A particle in a floor plan of twelve rectangles

A · B C
D E F G
H I · ·
J K L ·

The columns are 1, 2, 4 and 4 wide, and the rows, from the top, 1, 4, 1 and 1 high. Bound the lowest eigenvalue λ of the continuum −∇² in the lettered region, with ψ = 0 on its walls. Where is the coarse lower bound's slack?

Bounds are rounded outwards (lower ones down, upper ones up). Gaps come from the printed bounds.

Enlarging the region lowers λ, so the enclosing 11×7 box gives λ ≥ π²(1/121 + 1/49) ≥ 0.2829. Rounding it into a disc of the same area 63 also lowers it (Faber–Krahn), so λ ≥ 2.4048²π/63 ≥ 0.2883. Along a wall-to-wall chord of length ℓ, the kinetic energy is at least π²/ℓ² per unit probability. Summed over the axis-parallel chords through a point, 1/ℓ² is 1/121 + 1/49 = 170/5929 in D; 1/121 + 1/36 = 157/4356 in E; 1/49 + 1/49 = 2/49 in J; 1/49 + 1/36 = 85/1764 in K; 1/121 + 1/25 = 146/3025 in F and G; 1/64 + 1/25 = 89/1600 in B and C; and no less in A, H, I and L. So λ ≥ 170π²/5929 ≥ 0.2829.

The inscribed 8×5 rectangle BCFG gives λ ≤ 89π²/1600 ≤ 0.5490. A better trial state mixes the normalized ground states of two rectangles, each extended by zero: u₁ on BCFG (8×5, level 0.5490) and u₂ on DEFG (11×4, level 0.6985). Where they overlap, (∫uᵢuⱼ, ∫∇uᵢ·∇uⱼ) is (0.809, 0.386) for u₁u₂. These are rounded to the safe side, and ψ = 10u₁ + 3u₂ has ∫ψ² ≥ 157.54 and ∫|∇ψ|² ≤ 84.3465, so λ ≤ 0.5354.

Hersch's method gives each shared edge its own number p, and adds p∫ψ² over that edge to the energy on one side and −p∫ψ² on the other, which changes nothing in total. Each rectangle then separates into intervals with these Robin coefficients at their ends (∞ at walls), and λ is at least the lowest rectangle's level. The table gives each interval's two coefficients and its ground state, with rounded constants and coordinates measured within the rectangle, and adds up the exact levels, each rounded down.

rectangle | x ends: ground state | y ends: ground state | level ≥
A | (∞, ∞): sin(πx) | (−3.07, ∞): sinh(3.06(1−y)) | 9.869 − 9.342 = 0.527
B | (∞, 0.24): sin(0.504x) | (−0.92, ∞): sin(0.486(1−y)) | 0.253 + 0.236 = 0.489
C | (−0.24, ∞): sin(0.0863(4−x)) | (−0.83, ∞): sin(0.702(1−y)) | 0.007 + 0.492 = 0.499
D | (∞, −0.91): sin(0.515x) | (0.26, 3.07): sin(0.478(4−y) + 0.15) | 0.265 + 0.228 = 0.493
E | (0.91, −0.24): sin(0.283x + 0.30) | (0.94, ∞): sin(0.637(4−y)) | 0.080 + 0.405 = 0.485
F | (0.24, 0.11): cos(0.275x − 0.72) | (∞, 0.92): sin(0.634y) | 0.075 + 0.402 = 0.477
G | (−0.11, ∞): sin(0.307(4−x)) | (∞, 0.83): sin(0.624y) | 0.093 + 0.389 = 0.482
H | (∞, −1): x | (1.23, −0.26): sin(0.698y + 0.52) | 0.487
I | (1, ∞): sin(1.14(2−x)) | (1.11, −0.94): sinh(0.910y + 1.2) | 1.309 − 0.829 = 0.480
J | (∞, −0.56): sin(1.10x) | (∞, −1.23): sinh(0.850y) | 1.209 − 0.723 = 0.486
K | (0.56, 3.06): sin(0.915(2−x) + 0.29) | (∞, −1.11): sinh(0.581y) | 0.836 − 0.338 = 0.498
L | (−3.06, ∞): sinh(3.06(4−x)) | (∞, ∞): sin(πy) | −9.364 + 9.869 = 0.505

Hence λ ≥ 0.477, set by F. Subdividing tightens this. Each row below uses the optimal p on its grid for the lower bound, and Rayleigh–Ritz with piecewise biquadratic functions for the upper one. Graded parts grow as 1:3:5:… from both ends.

parts per side | numbers p | functions | lower | upper | gap/upper | time
1 | 14 | 29 | 0.480 | 0.507 | 5.3% | 8 ms
2 equal | 76 | 153 | 0.489 | 0.502 | 2.6% | 20 ms
4 equal | 344 | 689 | 0.4945 | 0.5002 | 1.1% | 60 ms
8 equal | 1456 | 2913 | 0.4971 | 0.4997 | 0.52% | 0.2 s
8 graded | 1456 | 2913 | 0.4982 | 0.4995 | 0.26% | 0.3 s
16 graded | 5984 | 11969 | 0.49902 | 0.49938 | 0.072% | 0.9 s

The certificate's 0.477 closes 89% of the gap between Faber–Krahn's 0.2883 and the upper bound 0.49938.

With undivided rectangles, the best p makes all 12 levels equal, and their Lagrange multipliers act as probabilities. On the best trial state the 12 inequalities have a total slack of 0.49938 − 0.480 ≈ 0.019. The shares, uncertified, are:

rectangle | multiplier | trial probability | slack
F | 60.2% | 59.1% | 54.9%
G | 24.1% | 30.0% | 0.6%
E | 10.3% | 6.3% | 34.5%
B | 2.8% | 2.6% | 5.9%
C | 1.3% | 1.5% | 1.0%
D | 0.5% | 0.3% | 0.9%
I | 0.6% | 0.2% | 2.0%
the other five together | 0.2% | <0.1% | 0.2%